Exactly solvable pieces for the SU(3) Heisenberg model on the bilayer kagome lattice, J = (1, 2/3)

SU(3) spins, each with three colours, sit on the infinite bilayer kagome lattice. Its 2D cell has six sites (A1 to A6), and A2(0,1) is A2 shifted by (0,1) cells. Each cell's 15 bonds form two symmetry classes:
class 1, J₁ = 1: A1–A2, A1–A2(0,1), A1–A3, A1–A3(−1,1), A2–A3, A2–A3(−1,0), A4–A5, A4–A5(−1,1), A4–A6, A4–A6(0,1), A5–A6, A5–A6(1,0) (in a layer, making separate nets)
class 2, J₂ = 2/3: A1–A4, A2–A6, A3–A5 (rungs, making dimers)
H = Σ J Pᵢⱼ counts each bond once, and Pᵢⱼ swaps two sites' colours. Bound the ground-state energy per site, e.

Decimal bounds are rounded outwards (lower ones down, upper ones up). Gaps and percentages come from the printed numbers.

Let pₖ be the mean of ⟨P⟩ over class k. The classes have 2 and 1/2 bonds per site, so e = 2p₁ + (1/3)p₂. An operator inequality on a small piece, averaged over its symmetry copies, constrains p₁ and p₂ in any state. Minimizing e under such constraints gives a lower bound. A piece's sites are numbered as listed. The sum C of all swaps within a set equals Σ (column − row) over the boxes of its Young diagram, which has at most three rows, and subsets' diagrams combine by the Littlewood–Richardson rule. Diagrams are given by row lengths, in the order of the C terms.

Single bonds allow −1 ≤ p₁, p₂ ≤ 1, so e ≥ −7/3, with the optimum p = (−1, −1).

Stars.
(a) On the four-arm star {A1, A2, A3, A2(0,1), A3(−1,1)}, P₁₂+P₁₃+P₁₄+P₁₅ = C(1…5) − C(2…5) has minimum −2, at [2,2,1] [2,2] (C = −2, 0) and [3,1,1] [3,1] (C = 0, 2), and next −1, at [4,1] [4] (C = 5, 6). Its four bonds of class 1 give 4p₁ ≥ −2, which the last optimum's −4 violates.
(b) On the five-arm star {A1, A2, A3, A4, A2(0,1), A3(−1,1)}, P₁₂+P₁₃+P₁₄+P₁₅+P₁₆ = C(1…6) − C(2…6) has minimum −2, at [3,2,1] [3,2] (C = 0, 2) and [4,1,1] [4,1] (C = 3, 5), and next −1, for example at [2³] [2,2,1] (C = −3, −2). Its bonds 1–2, 1–3, 1–5, 1–6 (class 1) and 1–4 (class 2) give 4p₁ + p₂ ≥ −2, which the last optimum's −5 violates.
By (a) and (b), e = (1/6)(4p₁) + (1/3)(4p₁ + p₂) ≥ −1/3 − 2/3 = −1, now at p = (−1/2, 0).

Simplices gain nothing, as p = (−1/2, 0) still satisfies the one inequality kept for these pieces: 3p₁ ≥ −3, from equal weights on the triangle {A1, A2, A3}.

Complete multipartite pieces.
(c) On the square {A1, A5, A3, A4} (opposite corners first), P₁₃+P₁₄+P₂₃+P₂₄ = C(1…4) − C(3,4) − C(1,2) has minimum −2, at [2,1,1] [2] [1,1] (C = −2, 1, −1) and [2,2] [2] [2] (C = 0, 1, 1), up to swapping like groups of sites, and next 0, for example at [2,1,1] [1,1] [1,1] (C = −2, −1, −1). Its bonds 1–3, 2–4 (class 1) and 1–4, 2–3 (class 2) give 2p₁ + 2p₂ ≥ −2, which the last optimum's −1 satisfies.
They gain nothing, as p = (−1/2, 0) still satisfies the one inequality kept for these pieces.

Pieces with weighted inner bonds gain nothing, as p = (−1/2, 0) still satisfies all 5 inequalities kept for these pieces, which aren't listed here.

Trial states give upper bounds.
A group of n sites, antisymmetrized in n colours, has P = −1 inside. Between groups of n and m sites with s colours in common, ⟨P⟩ = s/(nm).
Colour {A1, A2} with 1,2, {A3} with 3, {A4} with 3 and {A5, A6} with 1,2, and repeat in every cell. Then p₁ = (2 × (−1) + 8 × 0 + 2 × 1/2)/12 = −1/12 and p₂ = (2 × 0 + 1/2)/3 = 1/6, so e ≤ −1/9 < −0.1111.
Colour {A1, A2(0,1), A3(−1,1)} with 1,2,3 and {A4, A5, A6} with 1,2,3, and repeat in every cell. Then p₁ = (6 × (−1) + 6 × 1/3)/12 = −1/3 and p₂ = 1/3, so e ≤ −5/9 < −0.5555.
Random colours have e = 7/9, and the second state gains 4/3 on that.

Each row keeps the pieces above it, except in the last column. Gaps run from the exact fractions above to the −5/9 of the second state, relative to that gain.
pieces added | inequalities kept for these pieces (the strongest for each left side) | e ≥ | gap | e ≥ from these and single bonds
single bonds | 4 | −2.3334 | 133% | −2.3334
stars | 5 | −1.0000 | 33% | −1.0000
simplices | 1 | −1.0000 | 33% | −2.3334
complete multipartite pieces | 1 | −1.0000 | 33% | −2.0000
pieces with weighted inner bonds | 5 | −1.0000 | 33% | −2.3334
The last column also rests on:
  for complete multipartite pieces, e = (5/3)p₁ + (1/6)(2p₁ + 2p₂) ≥ −5/3 − 1/3 = −2
Of the inequalities kept in all rows together, eight aren't printed above, as no bound in the table needs them.

So −1.0000 ≤ e ≤ −0.5555. The second state leaves slack 2/3 in (a) and 1 in (b). Multiplied by 1/6 and 1/3, that is 25% and 75% of the gap of 4/9. With e ≤ −5/9, single bonds and the lettered inequalities force −0.500 ≤ p₁ ≤ −0.133; p₂ ≥ −0.867. Separable pairs have p₁ ≥ 0, so there are entangled bonds in class 1.

Varying J₂ alone needs no new inequality. The bound is then a broken line:
J₂ | optimal p | e ≥
0 to 1 | (−1/2, 0) | −1
1 to 2 | (−1/3, −2/3) | −2/3 − (1/3)J₂